Electron capture from hydrogen (n = 1) into Fe²⁵⁺ (n = 16)

An electron in ℝ³ has H = −½Δ − 26/r_A − 1/r_B in atomic units, with A and B fixed R apart. In ξ = (r_A+r_B)/R and η = (r_B−r_A)/R, the level 16uσ of FeH²⁶⁺ has axial angular momentum m = 0, no node in ξ and 15 nodes in η, and 17vσ has one more in η (the names are those of the united atom). How close do their energies E come for 25 ≤ R ≤ 35?

Bounds are rounded outwards (lower ones down, upper ones up). Percentages and the tables' bounds on the gap come from the printed numbers.

A's n = 16 parabolic state with n₁ = 0, n₂ = 15 has E ≈ −169/128 − 1/R − 180/(13R²) − 207.3/R³, and B's n = 1 state with n₂ = 0 has E ≈ −1/2 − 26/R. To order 1/R these uncertified curves meet at 25/(105/128) = 30.5, and with all their terms at 29.6. Their combinations have 15 + 0 = 15 or 16 nodes in η.

With E = −2p²/R², 2r_Ar_B(H−E) is the sum of X = −∂(ξ²−1)∂ + p²(ξ²−1) − 27Rξ on ξ > 1 and Y = −∂(1−η²)∂ + p²(1−η²) − 25Rη on |η| < 1. Both levels use X's lowest eigenvalue α, with Y's 16th or 17th β. Those never coincide, so 16uσ and 17vσ can't cross. As α + β grows with p and vanishes at a level, the level is above a trial energy exactly when α + β > 0 there. On Laguerre and Legendre series, X and Y are diagonal plus a sum of squares. Dropping the squares beyond a cut gives exact floors under α and β, and zeroing the coefficients beyond it gives ceilings.
At R = 29.323 and p = 24.435, 16uσ has α ≤ −761.50 and β ≤ 761.44, so α + β ≤ −0.06, and 17vσ has α ≥ −761.51 and β ≥ 761.53, so α + β ≥ 0.02. In Y, 597.1(1−η²) − 733.1η crests at η = −0.61 with the value 822.1, 60.7 above 16uσ's β ≈ 761.4, so the electron has to tunnel from B to A.

At 29.323, cuts at N Laguerre and L Legendre terms give:
N | L | 16uσ | 17vσ | apart by at least | time
3 | 35 | [−2.03, −1.38] | [−1.93, −1.30] | overlap | 20 ms
4 | 38 | [−1.60, −1.38] | [−1.42, −1.36] | overlap | 20 ms
4 | 41 | [−1.3982, −1.3888] | [−1.3894, −1.3858] | overlap | 30 ms
4 | 45 | [−1.38960, −1.38918] | [−1.38885, −1.38851] | 0.00033 | 30 ms
5 | 45 | [−1.389252, −1.389192] | [−1.388577, −1.388524] | 0.000615 | 30 ms
5 | 49 | [−1.389209, −1.389204] | [−1.388541, −1.388536] | 0.000663 | 30 ms

From 25 to 35 the two trade places. The last column has each one's probability (uncertified) of being on B's side of the crest in Y's potential.
R | 16uσ | 17vσ | gap ≤ | on B
25 | [−1.55, −1.54] | [−1.43, −1.42] | 0.13 | 0.99, 0.02
29.25 | [−1.3912, −1.3911] | [−1.3892, −1.3891] | 0.0021 | 0.97, 0.03
29.3 | [−1.38973, −1.38972] | [−1.38884, −1.38883] | 0.00090 | 0.82, 0.18
29.323 | [−1.3892047, −1.3892046] | [−1.3885364, −1.3885363] | 0.000669 | 0.48, 0.52
29.35 | [−1.38888, −1.38887] | [−1.38791, −1.38790] | 0.00098 | 0.13, 0.87
29.4 | [−1.3886, −1.3885] | [−1.3865, −1.3864] | 0.0022 | 0.02, 0.98
35 | [−1.37, −1.36] | [−1.25, −1.24] | 0.13 | <0.01, >0.99

A table says nothing between its rows, but the product RE falls as R grows, by the virial theorem. So on a stretch [x, y] the gap is at least (y × 17vσ's floor at y − x × 16uσ's ceiling at x)/y. For instance,
on [32.3, 35], (32.3×1.37 − 35×1.25)/35 ≥ 0.0143;
on [30.9, 32.3], (30.9×1.381 − 32.3×1.307)/32.3 ≥ 0.0141;
on [30.15, 30.9], (30.15×1.384 − 30.9×1.344)/30.9 ≥ 0.00640;
on [29.3234, 29.3305], (29.3234×1.38919 − 29.3305×1.38839)/29.3305 ≥ 0.000463;
on [29.3163, 29.3234], (29.3163×1.38933 − 29.3234×1.38853)/29.3234 ≥ 0.000463;
on [29.3077, 29.3163], (29.3077×1.38952 − 29.3163×1.38865)/29.3163 ≥ 0.000462;
on [25.5, 27.57], (25.5×1.523 − 27.57×1.4)/27.57 ≥ 0.00865;
on [25, 25.5], (25×1.54 − 25.5×1.42)/25.5 ≥ 0.0898.
23 stretches prove a gap of at least 0.000400, 36 stretches (1.5 s) prove 0.000610, and 73 stretches (2.9 s) prove 0.000660. So the least gap is in [0.000660, 0.000669], which fixes it to 1.4%; its top end is 0.13% of hydrogen's n = 1 binding energy.

The slopes of the two series differ by 25/R² − 27.7/R³ − 622/R⁴ = 0.0272 at R = 29.3. With that, Landau–Zener theory (no bound) gives even odds of capture in one passage at the radial speed π(0.000669)²/(2 ln 2 × 0.0272) = 3.7×10⁻⁵.